A particle in a convex pentagon

The vertices are A(0, 0), B(6, 1), C(6, 5), D(3, 5) and E(0, 3). Bound the lowest eigenvalue λ of the continuum −∇² with hard walls.

Bounds are rounded outwards (lower ones down, upper ones up), and mean energies are rounded up. Gaps and errors come from the printed bounds.

Each side has a linear function d that vanishes on it, and a point's distance from it is d/|∇d|.

side | function | length | value at (3, 3) | length/distance
AB | d₁ = 6y − x | √37 | 15 | 37/15
BC | d₂ = 6 − x | 4 | 3 | 4/3
CD | d₃ = 5 − y | 3 | 2 | 3/2
DE | d₄ = 2x + 9 − 3y | √13 | 6 | 13/6
EA | d₅ = x | 3 | 3 | 1

The area is S = 24, the perimeter P = 19.688, and the last column adds up to Q = 8.4667. As 2d₁ + 9d₃ + d₄ = 54, the inradius is R ≤ 54/(2√37 + 9 + √13) ≤ 2.180. With j = 2.4048255… the first zero of J₀, the classical inequalities for convex regions give:

name | inequality | bound
Hersch | λ ≥ (π/2R)² | 0.5191
Makai | λ ≥ (πP/4S)² | 0.4151
Faber–Krahn | λ ≥ πj²/S | 0.7570
Pólya–Szegő | λ ≤ j²Q/2S | 1.021
Pólya | λ ≤ (πP/2S)² | 1.661

Next, |∇ψ|² = (∂yψ)² + (∂xψ)². The longest chords in these directions are (9/2)×(0, 1) (between D and (3, 1/2)) and 6×(1, 0) (between E and (6, 3)). On a chord t×v, the squared derivative along v costs at least π²/t², so λ ≥ π²(4/81 + 1/36) ≥ 0.7615.

Barta's bound is the infimum of −∇²φ/φ for a positive φ. With φ = d₁^0.9 d₂^0.8 d₃^0.5 d₄^0.5 d₅^0.7 that ratio is

3.33/d₁² + 0.16/d₂² + 0.25/d₃² + 3.25/d₄² + 0.21/d₅² − 1.44/(d₁d₂) + 5.4/(d₁d₃) + 18/(d₁d₄) + 1.26/(d₁d₅) + 1.6/(d₂d₄) + 1.12/(d₂d₅) − 1.5/(d₃d₄) − 1.4/(d₄d₅).

Exact Bernstein coefficients on 16 triangles show it to be at least 0.582. At (3.3, 2.7), where d = (12.9, 2.7, 2.3, 7.5, 3.3), it is 0.5838. This bound is below Faber–Krahn's.

Crouzeix–Raviart elements prove λ₂ ≥ 1.71, so Temple's bound is mean − variance/(1.71 − mean). The trial states are d₁d₂d₃d₄d₅ times a polynomial. The mean energy and variance below belong to the polynomial that is best for Temple, and Rayleigh's upper bound has its own.

degree | terms | mean | variance | Temple | Rayleigh | gap/Rayleigh | time
0 | 1 | 1.033 | 0.570 | 0.191 | 1.033 | 82% | 9 ms
1 | 3 | 0.9168 | 0.1934 | 0.6729 | 0.9077 | 26% | 10 ms
2 | 6 | 0.9069 | 0.15626 | 0.7123 | 0.8880 | 20% | 10 ms
4 | 15 | 0.91686 | 0.11664 | 0.7697 | 0.8806 | 13% | 20 ms
6 | 28 | 0.93495 | 0.1067 | 0.7972 | 0.8788 | 9.3% | 40 ms
8 | 45 | 0.94433 | 0.1002 | 0.8134 | 0.87812 | 7.4% | 60 ms

Lehmann–Goerisch with 546 quintic finite-element functions gives 0.8776790 ≤ λ ≤ 0.8776794. Measured from the latter, Temple's error at degree 8 is about 150 times Rayleigh's. At D, with 146.3°, ψ grows as r^1.23, but these polynomials as r².